Delsarte–Yudin bounds for 84 axes on ℝP³ with the logarithmic repulsion −ln r

N = 84 undirected axes in ℝ⁴ act as classical particles. Two at an angle θ have the distance r = sin θ. (As unit quaternions they are orientations of a rigid body, and θ is half the rotation angle.) The energy E sums −ln r over all 3486 pairs, and E₀ is its minimum.

Bounds are rounded outwards (lower ones down, upper ones up). Gaps come from the printed bounds.

With t = cos²θ, a pair has f(t) = −½ ln(1 − t). The zonal polynomials of ℝP³ are P₁ = (4t − 1)/3, P₂ = (16t² − 12t + 1)/5, P₃ = (64t³ − 80t² + 24t − 1)/7, P₄ = (256t⁴ − 448t³ + 240t² − 40t + 1)/9, P₅ = (1024t⁵ − 2304t⁴ + 1792t³ − 560t² + 60t − 1)/11, … By the addition theorem, each structure factor S_k = 1 + (1/42) Σ_pairs P_k(t) is a sum of squares. For h = Σ c_k P_k,
E = 3528 c₀ − 42 h(1) + Σ_pairs (f − h) + 42 Σ_(k≥1) c_k S_k,
so E₀ ≥ 3528 c₀ − 42 h(1) if h ≤ f and c₁, c₂, … ≥ 0.

Where should h touch f? The uniform moments are ⟨t^j⟩ = 1/4, 1/8, 5/64, 7/128, 21/512, 33/1024, … If S₁ to S_m vanished, a particle's 83 partners would have Σ t^j = 84⟨t^j⟩ − 1 = 20, 19/2, 89/16, 115/32, 313/128, 437/256, … up to j = m. Rule m, the Gauss or Radau quadrature for these sums, puts w partners at each root t of a polynomial. As f's derivatives are nonnegative, its Hermite interpolant there is an h ≤ f. Each has c_k ≥ 0, and proves E₀ ≥ 42 Σ w f. The last column is the rule's own 1 + Σ w P_(m+1)(t), which no real configuration can make negative. All entries are calculated from the unrounded t and w.
m | polynomial | t (w) | f(t) | lower bound | S_(m+1)
1 | 83t − 20 | 0.241 (83) | 0.1379 | 480 | −15
2 | t(40t − 19) | 0 (40.89), 19/40 (42.11) | 0, 0.3222 | 569.7 | −9.6
3 | 296t² − 207t + 16 | 0.088 (58.77), 0.611 (24.23) | 0.04633, 0.4719 | 594.51 | −6.2
4 | t(256t² − 232t + 39) | 0 (26.38), 0.223 (40.59), 0.683 (16.03) | 0, 0.1261, 0.5749 | 601.97 | −3.3
5 | 112t³ − 120t² + 30t − 1 | 0.039 (41.02), 0.319 (29.29), 0.714 (12.7) | 0.02004, 0.1918, 0.6252 | 603.753 | 0
The rule for m = 6 is the same. Rule 5 has S₇ = 7.2, S₈ = −3.1, S₉ = 0.82, S₁₀ = 0.96, S₁₁ = 1.1.

For an explicit h of degree 4, round the nodes to 0, 0.2, 0.2, 0.7, 0.7 (doubled where h is tangent). Calculated unrounded and shown to 5 decimals, f's divided differences are
order 0: 0, 0.11157, 0.11157, 0.60199, 0.60199
order 1: 0.55786, 0.625, 0.98083, 1.66667
order 2: 0.33571, 0.71166, 1.37167
order 3: 0.53708, 1.32003
order 4: 1.11851
h = 0.55786t + 0.33571t(t − 0.2) + 0.53708t(t − 0.2)² + 1.11851t(t − 0.2)²(t − 0.7)
= 0.48088t + 0.4788t² − 0.69329t³ + 1.11851t⁴
= 0.18708 + 0.70452 P₁ + 0.31573 P₂ + 0.13826 P₃ + 0.03932 P₄.
Here f − h = t(t − 0.2)²(t − 0.7)² f⁽⁵⁾(ξ)/120 ≥ 0, h(1) = 1.38491 and E₀ ≥ 601.8.

Rule 5 violates S₈ ≥ 0. Linear programs go further, with h ≤ f proved in interval arithmetic.
degree | k > 5 held at S_k ≈ 0 | nearest shells t (w) with w ≥ 0.01, uncertified | lower bound | next S_k ≤ −0.002 (k ≤ 20) | seconds
8 | 8 | 0.066 (32.14), 0.334 (26.96), 0.716 (12.36) | 603.849 | S₉ = −2.3 | 0.08
9 | 8, 9 | 0.153 (16.71), 0.36 (22.22), 0.719 (11.99) | 603.934 | S₁₀ = −1.0 | 0.08
10 | 8, 9, 10 | 0.216 (15.25), 0.381 (17.86), 0.721 (11.81) | 603.963 | S₁₃ = −0.93 | 0.09
13 | 8, 9, 10, 13 | 0.225 (15.01), 0.383 (17.24), 0.721 (11.8) | 603.965 | S₁₆ = −0.87 | 0.1
20 | 8, 9, 10, 13, 16 | 0.228 (14.76), 0.384 (17.06), 0.721 (11.8) | 603.965 | – | 0.1

The best of 1000 numerical descents has, numerically, 30 kinds of site, with t from 3×10⁻⁶ to 0.788. Its verified energy gives 603.965 ≤ E₀ ≤ 604.222. Random positions average 673.31, so the correlation energy (the amount that the upper bound saves) is 69.09. Relative to the correlation energy, the gap is 180% at degree 1, 50% at 2, 14% at 3, 3.3% at 4, 0.68% at 5, 0.54% at 8, 0.42% at 9, 0.37% at 10, 0.37% at 13 and 0.37% at 20.

Of the remaining gap of 0.257, Σ (f − h) supplies 64.7% (all shares are uncertified, and from unrounded values). Here the trial's pairs are assigned to the relaxed optimum's nearest shell in t:
r | partners, relaxed | partners, trial | share of gap
0.528 | 11.8 | 12.14 | 59.7%
0.785 | 17.1 | 17.26 | 4.6%
0.878 | 14.8 | 14.43 | 0.3%
0.964 | 13.8 | 12.88 | 0.1%
0.984 | 19.0 | 15.36 | under 0.1%
1.000 | 6.58 | 10.93 | under 0.1%
The S_k supply 35.3%, with 6.0% from those that the next table leaves out. Forbidding P_k at degree 20 adds the last column to the relative gap. A 0 means zero within the solvers' tolerance.
k | c_k | relaxed S_k | trial S_k | share of gap | loss
1 | 0.714 | 0 | 8.5×10⁻⁵ | 1.0% | 724%
2 | 0.332 | 0 | 0.00016 | 0.9% | 150%
3 | 0.161 | 0 | 0.00030 | 0.8% | 42%
4 | 0.0644 | 0 | 0.00066 | 0.7% | 13%
5 | 0.0161 | 0 | 0.019 | 5.1% | 2.5%
6 | 0 | 0.92 | 1.4 | 0% | 0
7 | 0 | 4.4 | 3.4 | 0% | 0
8 | 0.00272 | 0 | 0.28 | 12.4% | 0.20%
9 | 0.00261 | 0 | 0.20 | 8.4% | 0.16%

No slack term can exceed the gap, so a ground state has every r ≥ 0.21 (by interval bounds on the last f − h; the trial's least is 0.460) and S₁ ≤ 0.257/(42c₁) ≤ 0.0086.